Is there a gap in a qubit chain with the moves 0101 ↔ 0110, 0111 ↔ 1101 and 1010 ↔ 1100?

Each site of an infinite chain has the states |0⟩, |1⟩, and H = Σhᵢ, where hᵢ acts on 4 consecutive sites as 3P₁ + P₂ + 2P₃ + P₄, with orthogonal projectors on
P₁: |0101⟩ − 3|0110⟩
P₂: 2|0111⟩ − |1101⟩
P₃: |1010⟩ − |1100⟩
P₄: |0010⟩
Bound Δ, the infimum of the positive spectrum over all finite defects and domain walls between zero-energy states.

All bounds are rounded outwards (lower ones down, upper ones up). The percentage width comes from the printed bounds, as does the percentage after “at least”, which is rounded down.

The moves conserve the count N(1). Up to period 3, the repeating patterns on which no term acts are 0 and 1.

Upper bounds. H maps a finite defect in such patterns only to other shapes and positions of it, and any positive level among these is at least Δ (z is the Bloch phase per step, tried at ±1). A search of hundreds of defects for low levels gave these examples:
- …000 1 000… cannot move. On it H = 1.
- …000 11 000… and …000 101 000… form a closed class, which stays in place. On it 10H = [[37,−19], [−19,23]]. Here the lowest level is (30 − √410)/10 ≤ 0.9752.
- …111 0 111… only hops, in steps of 2. On it 5H = 5 − 2z − 2z⁻¹. At z = 1 this is 1/5.
- …111 000… reaches more than 1000 shapes. Keeping 3, 10, 40, 200, 1000 of them, always adding the narrowest neighbour (widths up to 4, 6, 7, 9, 12), and minimizing ⟨H²⟩/⟨H⟩, which ignores zero modes, gives Δ ≤ 0.351, 0.0943, 0.0599, 0.0489, 0.0465.

On 5 sites, h₁+h₂ splits the strings on which it acts into connected classes. Those with the lowest nonzero levels are:
00010 (and 2 more with this spectrum): 1
00101 00110: [[13,−9], [−9,27]]/10, characteristic polynomial 10x² − 40x + 27, eigenvalues (20 − √130)/10, (20 + √130)/10
00111 01011 01101: [[8,0,−4], [0,3,−9], [−4,−9,29]]/10, characteristic polynomial x(50x² − 200x + 123), eigenvalues 0, (20 − √154)/10, (20 + √154)/10
01010 01100: [[13,−19], [−19,37]]/10, characteristic polynomial 5x² − 25x + 6, eigenvalues (25 − √505)/10, (25 + √505)/10
01110 11010 11100: [[4,−2,0], [−2,6,−5], [0,−5,5]]/5, characteristic polynomial x(5x² − 15x + 9), eigenvalues 0, (15 − 3√5)/10, (15 + 3√5)/10
01111 11011 (and 1 more with this spectrum): [[4,−2], [−2,1]]/5, eigenvalues 0, 1

On 7 sites, h₁+h₂+h₃+h₄ has these lowest classes:
the 13 strings connected to 0001110: eigenvalues 0.0440, 0.562, 0.713, 0.975, …
the 20 strings connected to 0001111: eigenvalues 0.0438, 0.227, 0.359, 0.669, …
the 17 strings connected to 0011111: eigenvalues 0, 0.00968, 0.504, 0.533, 0.733, …
0101000 0110000 (and 1 more with this spectrum): [[13,−19], [−19,37]]/10, characteristic polynomial 5x² − 25x + 6, eigenvalues (25 − √505)/10, (25 + √505)/10
0111110 1101110 1111010 1111100: [[4,−2,0,0], [−2,5,−2,0], [0,−2,6,−5], [0,0,−5,5]]/5, characteristic polynomial x(25x³ − 100x² + 116x − 37), eigenvalues 0, 0.526, 1.28, 2.19
0111111 1101111 1111011 (and 1 more with this spectrum): [[4,−2,0], [−2,5,−2], [0,−2,1]]/5, eigenvalues 0, 3/5, 7/5
the 10 strings connected to 1001110: eigenvalues 0.0441, 0.455, 0.728, 1.35, …
1010100 1011000 1100100: [[23,−19,−10], [−19,37,0], [−10,0,20]]/10, characteristic polynomial 10x³ − 80x² + 159x − 61, eigenvalues 0.503, 2.36, 5.13

Lower bounds. Let εₘ be the least nonzero level of m consecutive terms with open ends. Terms more than 3 apart commute, so their products are ≥ 0, and ‖h‖ ≤ 3. Squaring the block and adding its translates, as Knabe did, then gives Δ ≥ (mεₘ − 3² × 3)/(m − 3), which no length below makes positive. More flexibly, a semidefinite program makes Σᵢⱼhᵢhⱼ/(m − |i − j|) − γΣhᵢ/m + Y⊗1 − 1⊗Y ≥ 0 on the block, where Y acts on the excited states of m − 1 terms, within each class of strings that they connect. Over all translates Y cancels and only distant products are missing, so H² ≥ γH and Δ ≥ γ.
m | largest matrix | εₘ ≥ | in the class of | unknowns in Y | γ | seconds
4 | 20 | 0.00967 | 0011111 | 110 | fails (≈ −1.2) | 0.1
5 | 56 | 0.00265 | 00111111 | 566 | fails (≈ −0.57) | 0.4
6 | 117 | 0.00274 | 001111111 | 3024 | 0.0415 | 10
7 | 224 | 0.00280 | 0011111111 | – | not run | 0.2

What mattered at m = 6. Each version of that inequality is limited by a worst block state (uncertified), whose products at distance 0, 1, … add up to about the best γ, in units of its energy. With Y = 0 it has 1, 18, 22, 3, 26, 30% of its energy on successive terms, whereas Y forces equal shares.
version | % of its energy in the leading parts of h | products by distance | γ
Y = 0 | P₂: 60, P₃: 38, P₁: 2 | 1.421, −0.262, 0.002, −2.349, 0.029, 0.001 | none
no products beyond distance 3 | P₂: 45, P₃: 39, P₁: 16, the rest: <1 | 1.709, −0.086, −1.683, −0.016 | none
full | P₂: 47, P₃: 38, P₁: 15, the rest: <1 | 1.6768, −0.1134, −1.5854, −0.0061, 0.0666, 0.0031 | 0.0415

So 0.0415 ≤ Δ ≤ 0.0465, a width of 11% of the upper bound. The level ε₇ ≤ 0.00281, with 1, 1, 18, 16, 5, 38, 21% of its energy on successive terms, lies at least 93% below Δ: the ends put it inside the bulk gap.